Blume–Capel model on the pyrochlore lattice, with J₁, J₂, h and D

The infinite pyrochlore lattice has sites (0,0,0), (1,1,0), (1,0,1), (0,1,1), repeated with periods (2,2,0), (2,0,2) and (0,2,2), with metric R² = x² + y² + z². Each site has a spin S = 0 or ±1, and H = Σ J SᵢSⱼ + Σ D Sᵢ² − Σ h Sᵢ, counting each pair once, with couplings labelled by symmetry class.

class | R² | example | pairs per site
1 | 2 | (0,0,0) to (1,1,0) | 3
2 | 6 | (0,0,0) to (2,−1,1) | 6

Bound the ground-state energy per site, E₀, for (J₁, J₂, h, D) = (3, −1, 1, 1), (−3, 2, 7, 1), (5, 2, 17, 4) and (−5, 2, 1, 1).

With spatial averages M = ⟨S⟩, Q = ⟨S²⟩ and C = ⟨SᵢSⱼ⟩, the energy per site is E = 3J₁C₁ + 6J₂C₂ − hM + DQ. An inequality that holds in every state of a small cluster can be averaged over all the cluster's symmetry images. That makes it a linear constraint on these moments in any configuration, periodic or not. Below, a, b, c, … are the values on a cluster's sites, in order, and brackets give the classes of their pairs. Each step adds a constraint that the last optimum violates, and minimizes E again. The steps were picked from a wider search, with the final certificate known.

For (3, −1, 1, 1), E = −M + Q + 9C₁ − 6C₂. Term by term, E ≥ −16 at the moments (M, Q, C₁, C₂) = (1, 0, −1, 1).
On the site a (0,0,0), the integer N = a has ⟨N⟩ = M and ⟨N²⟩ = Q, so N(N−1) ≥ 0 gives L₁ = −M + Q ≥ 0. It was −1 at the last optimum; now linear programming gives E ≥ −15 at (1, 1, −1, 1).
On (0,0,0), (1,1,0) [in class 1], (a+b)(a+b−1) ≥ 0 gives L₂ = −M + Q + C₁ ≥ 0. It was −1; now E ≥ −14 at (0, 1, −1, 1).
On the triangle a (0,0,0), b (1,1,0), c (2,−1,1) [ab in class 1; ac, bc in 2], ab − ac − bc ≥ −1 in all 3³ states, so L₃ = 1 + C₁ − 2C₂ ≥ 0. It was −2; now E ≥ −8 at (0, 1, −1, 0).
On (0,0,0), (1,1,0), (1,0,1) [all pairs in class 1], ab + ac + bc ≥ −1 in all 3³ states, so L₄ = 1 + 3C₁ ≥ 0. It was −2; now E ≥ −14/3 at (2/3, 1, −1/3, 1/3).
On the regular tetrahedron a (0,0,0), b (1,1,0), c (1,0,1), d (0,1,1) [all pairs in class 1], N = a+b+c+d has ⟨N⟩ = 4M and ⟨N²⟩ = 4Q + 12C₁, so N(N−1) ≥ 0 gives L₅ = −M + Q + 3C₁ ≥ 0. It was −2/3; now E ≥ −4 at (0, 1, −1/3, 1/3).
The certificate is E + 4 = 3L₃ + L₄ + L₅, in which no term is negative. From above, a search of periodic cells suggests S = −1 where 2x + y ≡ 0, 3 mod 4; otherwise S = +1 (8-site cell). Per cell SᵢSⱼ sums to −8 over 24 and 16 over 48 pairs, which matches the optimum, so E₀ = −4.
Relative to the ordering energy (a uniformly random configuration’s energy minus this one’s), 2/3 + 4 = 14/3, the gap went 257%, 236%, 214%, 86%, 14%, 0, and dropping one constraint reopens it to 86% (L₃), 21% (L₄) or 14% (L₅). For general couplings the multipliers are −3J₂ on L₃, J₁ + J₂ − h on L₄, h on L₅ and h − D on (1 − Q). Varying h alone, the proof holds for 1 ≤ h ≤ 2.

For (−3, 2, 7, 1), E = −7M + Q − 9C₁ + 12C₂. With L₁ to L₅, E ≥ −27 at (1, 1, 1, −1).
On (0,0,0), (2,−1,1) [in class 2], (a+b)(a+b−1) ≥ 0 gives L₆ = −M + Q + C₂ ≥ 0. It was −1; now E ≥ −20 at (0, 1, 1, −1).
On (−1,−1,0), (0,0,0), (1,0,1) [ab, bc in 1; ac in 2], −ab + ac − bc ≥ −1 in all 3³ states, so L₇ = 1 − 2C₁ + C₂ ≥ 0. It was −2; now E ≥ −11 at (0, 1, 0, −1).
On a (1,1,0), b (2,2,0), c (0,1,1), d (3,2,1), e (2,0,2), f (1,3,2), add these lines, whose means follow the arrows:
  −(a + b + c + d) − 2(e + f) → −8M
  −2(ab + ac + bd) → −6C₁
  3(ad + bc) + 2(ae + bf + cf + de) → 14C₂
  2ef − 2cd → 0, in a further class 4, with R² = 10
Over 3⁶ states the least sum is −8, so L₈ = 4 − 4M − 3C₁ + 7C₂ ≥ 0. It was −3; now E ≥ −93/11 at (1, 1, 7/11, 3/11).
On a (1,1,0), b (2,2,0), c (1,0,1), d (3,2,1), e (2,0,2), add:
  −(d + e) − 2a → −4M
  2a² → 2Q
  −(bd + ce) − 2(ab + ac) → −6C₁
  2(ad + ae) + bc → 5C₂
Over 3⁵ states the least sum is −3, so L₉ = 3 − 4M + 2Q − 6C₁ + 5C₂ ≥ 0. It was −16/11; now E ≥ −53/7 at (3/7, 1, 3/7, −1/7).
The certificate is E + 53/7 = (27/28)L₇ + (8/7)L₈ + (17/28)L₉ + (3/14)(1 − Q). Take S = −1 at (0,0,0), (1,1,0), (1,0,1), (0,1,1); otherwise S = +1, with periods (4,0,0), (0,4,0), (0,0,4) (16-site cell). Per cell SᵢSⱼ sums to 24 over 48 and 0 over 96 pairs, and the moments are (1/2, 1, 1/2, 0), so −53/7 ≤ E₀ ≤ −7. The gap, (8/7)·(1/2) = 4/7, comes from L₈ = 1/2. The search did not close it.
Relative to the ordering energy, 2/3 + 7 = 23/3, the gap went 261%, 170%, 52%, 19%, 7.5%, and dropping one constraint widens it to 26% (L₇), 52% (L₈) or 19% (L₉). The simpler choice of S = −1 where z ≡ 0 mod 3; otherwise S = +1 (12-site cell) has moments (1/3, 1, 1/9, −1/3), so the certificate's nonzero terms are L₇ = 4/9 and L₉ = 4/3, and it lies (27/28)·(4/9) + (17/28)·(4/3) = 26/21 above the lower bound.

For (5, 2, 17, 4), E = −17M + 4Q + 15C₁ + 12C₂. With L₁ to L₉, E ≥ −13 at (1, 1, 0, 0).
On the sites of L₆, −a − b + ab ≥ −1 in all 3² states, so L₁₀ = 1 − 2M + C₂ ≥ 0. It was −1; now E ≥ −31/3 at (2/9, 1, −7/27, −5/9).
On the tetrahedron a (−1,−1,0), b (0,0,0), c (1,0,1), d (0,1,1) [ab, bc, bd, cd in 1; ac, ad in 2], N = a+b+c+d has ⟨N⟩ = 4M and ⟨N²⟩ = 4Q + 8C₁ + 4C₂, so N(N−1) ≥ 0 gives L₁₁ = −M + Q + 2C₁ + C₂ ≥ 0. It was −8/27; now E ≥ −41/5 at (2/5, 1, −1/5, −1/5).
On the tetrahedron a (−1,−1,0), b (0,0,0), c (1,0,1), d (0,1,1), add:
  −(a + b + c + d) → −4M
  ab + bc + bd + cd → 4C₁
  ac + ad → 2C₂
Over 3⁴ states the least sum is −2, so L₁₂ = 1 − 2M + 2C₁ + C₂ ≥ 0. It was −2/5; now E ≥ −71/10 at (3/10, 7/10, 0, −2/5).
On a (1,1,0), b (2,2,0), c (1,0,1), d (0,1,1), e (2,3,1), f (2,0,2), g (3,1,2), k (0,2,2), l (1,2,3), add:
  −3(e + g + l) − 5(b + f + k) − 9(a + c + d) → −51M
  3(a² + c² + d²) + 2(b² + f² + k²) → 15Q
  9(ac + ad + cd) + 4(ab + cf + dk) + be + fg + kl → 42C₁
  4(af + ak + bc + bd + ck + df) + 3(eg + el + gl) + 2(bg + ek + fl) → 39C₂
Over 3⁹ states the least sum is −15, so L₁₃ = 5 − 17M + 5Q + 14C₁ + 13C₂ ≥ 0. It was −9/5; now E ≥ −23/4 at (1/4, 3/4, −1/6, −1/6).
The certificate is E + 23/4 = (1/4)L₁₁ + 2L₁₂ + (3/4)L₁₃. Take S = −1 at (1,1,0); S = 0 at (0,1,1); otherwise S = +1, with periods (2,2,0), (2,0,2), (0,2,2) (4-site cell). Per cell SᵢSⱼ sums to −2 over 12 and −4 over 24 pairs, which matches the optimum, so E₀ = −23/4.
Relative to the ordering energy, 8/3 + 23/4 = 101/12, the gap went 86%, 54%, 29%, 16%, 0, and dropping one constraint reopens it to 0.42% (L₁₁), 6.2% (L₁₂) or 16% (L₁₃).

For (−5, 2, 1, 1), E = −M + Q − 15C₁ + 12C₂. With L₁ to L₁₃, E ≥ −11 at (−3/4, 1/4, 0, −1).
On a (1,1,0), b (2,2,0), c (1,0,1), d (0,1,1), e (3,2,1), f (2,0,2), g (1,3,2), add:
  2(a² + b² + f²) → 6Q
  −cd − 2be − 4(ab + cf) − 5ac → −16C₁
  4af + 3ae + 2(bc + bd + df + ef) + dg + eg → 17C₂
  2ag − 2ce → 0, in a further class 3, with R² = 8
  2fg − 2cg → 0, in class 4
Over 3⁷ states the least sum is −5, so L₁₄ = 5 + 6Q − 16C₁ + 17C₂ ≥ 0. It was −21/2; now E ≥ −49/6 at (1/6, 1, 1/3, −1/3).
On a (2,1,−1), b (1,2,−1), c (0,0,0), d (1,1,0), e (2,2,0), f (1,0,1), g (0,1,1), k (3,2,1), l (2,0,2), add:
  2d − (a + b + c + e + f + g) → −4M
  2d² → 2Q
  ab + be + cf + cg − 2(ad + ae + bd + cd + dg + fg) − 3(ek + fl) − 5(de + df) → −24C₁
  4(af + eg) + 3(ak + dk + dl + gl + kl) + ac + bc + bg + ef → 27C₂
  bf + ce − 2ag → 0, in a further class 3′, with R² = 8
Over 3⁹ states the least sum is −15, so L₁₅ = 15 − 4M + 2Q − 24C₁ + 27C₂ ≥ 0. It was −2/3; now E ≥ −8 at (4/13, 11/13, 5/13, −3/13).
The certificate is E + 8 = (23/6)L₇ + (1/12)L₁₄ + (1/4)L₁₅. Take S = −1 where y ≡ 0, 3 mod 4; otherwise S = +1 (8-site cell). Per cell SᵢSⱼ sums to 8 over 24 and −16 over 48 pairs, and the moments are (0, 1, 1/3, −1/3), so E₀ = −8.
Relative to the ordering energy, 2/3 + 8 = 26/3, the gap went 35%, 1.9%, 0, and dropping one constraint reopens it to 30% (L₇), 6.9% (L₁₄) or 1.9% (L₁₅). The simpler choice of S = +1 everywhere has moments (1, 1, 1, 1), so the certificate's nonzero terms are L₁₄ = 12 and L₁₅ = 16, and it lies (1/12)·12 + (1/4)·16 = 5 above the lower bound.

The searches whose results were kept took 1 s.